Order of two Bloch levels at X in an orthorhombic lattice with space group Pmc2₁

A particle in the infinite continuum has H = −∇² + V, with

V = −0.1 C₁ − 0.2 C₂ − 0.1 C₃ − 0.1 C₄
C₁ = cos y
C₂ = cos x cos y
C₃ = sin y cos z
C₄ = cos x sin y sin z

The coordinates are the phases bᵢ·r of the cell's reciprocal basis, so ∇² = ∂x² + 0.75∂y² + 1.25∂z², with energies in units of ħ²b₁²/2m. Reciprocal vectors G = (h, j, l) have integer entries, and |G|² = h² + 0.75j² + 1.25l².

At Bloch vector k = (1/2, 0, 0), sector A is odd under (x, y, z) → (−x, y, z) and (−x, −y, z + π). Sector B is even under (−x, y, z) and (x, −y, z + π). Bound their lowest levels, E_A and E_B, and Δ = E_B − E_A.

Bounds and percentage ranges are rounded outwards (lower limits down, upper ones up), and each term in a sum's upper bound is rounded up. Percentages, and bounds on Δ for this V, come from the printed numbers.

Term by term V ≥ −(0.1×1 + 0.2×1 + 0.1×1 + 0.1×1) = −0.5, and subdividing the cell proves V ≥ v = −0.332.

Sector A has symmetrized waves of kinetic energy 0.25, 1, 2.25, …, of which six are needed.

function | kinetic energy t | mean square
f₁ = sin(x/2) | 0.25 | 1/2
f₂ = sin(x/2) cos y | 1 | 1/4
f₃ = sin(x/2) sin y cos z | 2.25 | 1/8
f₄ = sin(x/2) sin y sin z | 2.25 | 1/8
f₅ = sin(3x/2) cos y | 3 | 1/4
f₆ = sin(3x/2) sin y sin z | 4.25 | 1/8

C₁f₁ = f₂
C₂f₁ = −(1/2) f₂ + (1/2) f₅
C₃f₁ = f₃
C₄f₁ = −(1/2) f₄ + (1/2) f₆
Vf₁ = −0.1 f₃ + 0.05 f₄ − 0.1 f₅ − 0.05 f₆

So f₁ has energy θ = 0.25, and squared couplings (after normalization) w₃ = 0.1²/4 = 0.0025, w₄ = 0.05²/4 = 0.000625, w₅ = 0.1²/2 = 0.005 and w₆ = 0.05²/4 = 0.000625. Orthogonal to f₁, H ≥ t + v ≥ 1 − 0.332 = 0.668. By the Schur complement, any E below 0.668 with Σ w/(t + v − E) ≤ θ − E is a lower bound. At E = 0.2458 the sum is 0.003125/1.6722 + 0.005/2.4222 + 0.000625/3.6722 ≤ 0.00187 + 0.00207 + 0.00018 = 0.00412, and θ − E = 0.0042, so E_A ≥ 0.2458. Temple's inequality, with variance Σw = 0.00875 and the second level at least 0.668, gives 0.25 − 0.00875/0.418 ≥ 0.2290. V averages 0 in f₅, so f₁ + u f₅ has energy (0.25 − 0.1 u + 1.5 u²)/(1 + 0.5 u²), and u = 0.036 gives E_A ≤ 0.2482.

Sector B starts at t = 0.25, 1, 2.25, …, of which six are needed.

function | t | mean square
g₁ = cos(x/2) | 0.25 | 1/2
g₂ = cos(x/2) cos y | 1 | 1/4
g₃ = cos(x/2) sin y sin z | 2.25 | 1/8
g₄ = cos(x/2) sin y cos z | 2.25 | 1/8
g₅ = cos(3x/2) cos y | 3 | 1/4
g₆ = cos(3x/2) sin y sin z | 4.25 | 1/8

C₁g₁ = g₂
C₂g₁ = (1/2) g₂ + (1/2) g₅
C₃g₁ = g₄
C₄g₁ = (1/2) g₃ + (1/2) g₆
Vg₁ = −0.2 g₂ − 0.05 g₃ − 0.1 g₄ − 0.1 g₅ − 0.05 g₆

Here θ = 0.25, and w₂ = 0.2²/2 = 0.02, w₃ = 0.05²/4 = 0.000625, w₄ = 0.1²/4 = 0.0025, w₅ = 0.1²/2 = 0.005 and w₆ = 0.05²/4 = 0.000625. E must stay below 1 − 0.332 = 0.668. At E = 0.202 the sum is 0.02/0.466 + 0.003125/1.716 + 0.005/2.466 + 0.000625/3.716 ≤ 0.0430 + 0.0019 + 0.0021 + 0.0002 = 0.0472, and θ − E = 0.048, so E_B ≥ 0.202. Temple's inequality, with variance Σw = 0.02875, gives 0.25 − 0.02875/0.418 ≥ 0.181. V averages 0 in g₂, so g₁ + u g₂ has energy (0.25 − 0.2 u + 0.5 u²)/(1 + 0.5 u²), and u = 0.26 gives E_B ≤ 0.225.

So far −0.0462 ≤ Δ ≤ −0.0208, which already puts B lower. Now let P project on a sector's n functions of least kinetic energy, listed above or not. Ritz's upper bound ignores the rest. Schur's lower bound keeps the couplings to them, but lowers V to −0.332 among them. Aronszajn's lowers W = V + 0.332 ≥ 0 to WP(PWP)⁻¹PW, and also bounds the second level, which Temple's inequality needs.

sector | n | Ritz (upper) | Schur | Aronszajn | Temple | (upper − best lower)/splitting | time
A | 1 | 0.2500 | 0.2458 | 0.2459 | 0.2290 | 16% | 4 ms
A | 5 | 0.2485 | 0.2462 | 0.2462 | 0.2409 | 8.9% | 4 ms
A | 11 | 0.2464671 | 0.2464644 | 0.2464644 | 0.2464466 | 0.010% | 5 ms
A | 25 | 0.24646488 | 0.24646455 | 0.24646455 | 0.24646116 | 0.0013% | 6 ms
B | 1 | 0.250 | 0.202 | 0.208 | 0.194 | 162% | 4 ms
B | 5 | 0.2227 | 0.2203 | 0.2203 | 0.2151 | 9.3% | 4 ms
B | 11 | 0.220599 | 0.220572 | 0.220572 | 0.220434 | 0.10% | 5 ms
B | 25 | 0.22057440 | 0.22057402 | 0.22057402 | 0.22057035 | 0.0015% | 6 ms

Hence −0.02589086 ≤ Δ ≤ −0.02589015, and B is lower. Among all the levels at this k (uncertified), E_A is band 2 and E_B is band 1.

First-order perturbation theory gives Δ = 0, missing the splitting. Second order gives 0.25 − 0.003125/2 − 0.005/2.75 − 0.000625/4 ≈ 0.24646307 for A, which is provably too low, by 0.0057% to 0.0070% of |Δ|. For B it gives 0.25 − 0.02/0.75 − 0.003125/2 − 0.005/2.75 − 0.000625/4 ≈ 0.21979640, which is provably too low, by about 3.0% of |Δ|.

By Hellmann–Feynman, ⟨C⟩ is a level's slope in that term's amplitude. Every term has mean 0 in f₁ and g₁. The means in the converged states are uncertified, and the last column is proved.

term | mean in state A | in state B | Δ without the term
C₁ | 0.0002 | 0.25 | [−0.000001, 0.000001]
C₂ | 0.02 | 0.14 | [−0.000001, 0.000001]
C₃ | 0.02 | 0.02 | [−0.0260, −0.0259]
C₄ | 0.01 | 0.01 | [−0.0260, −0.0259]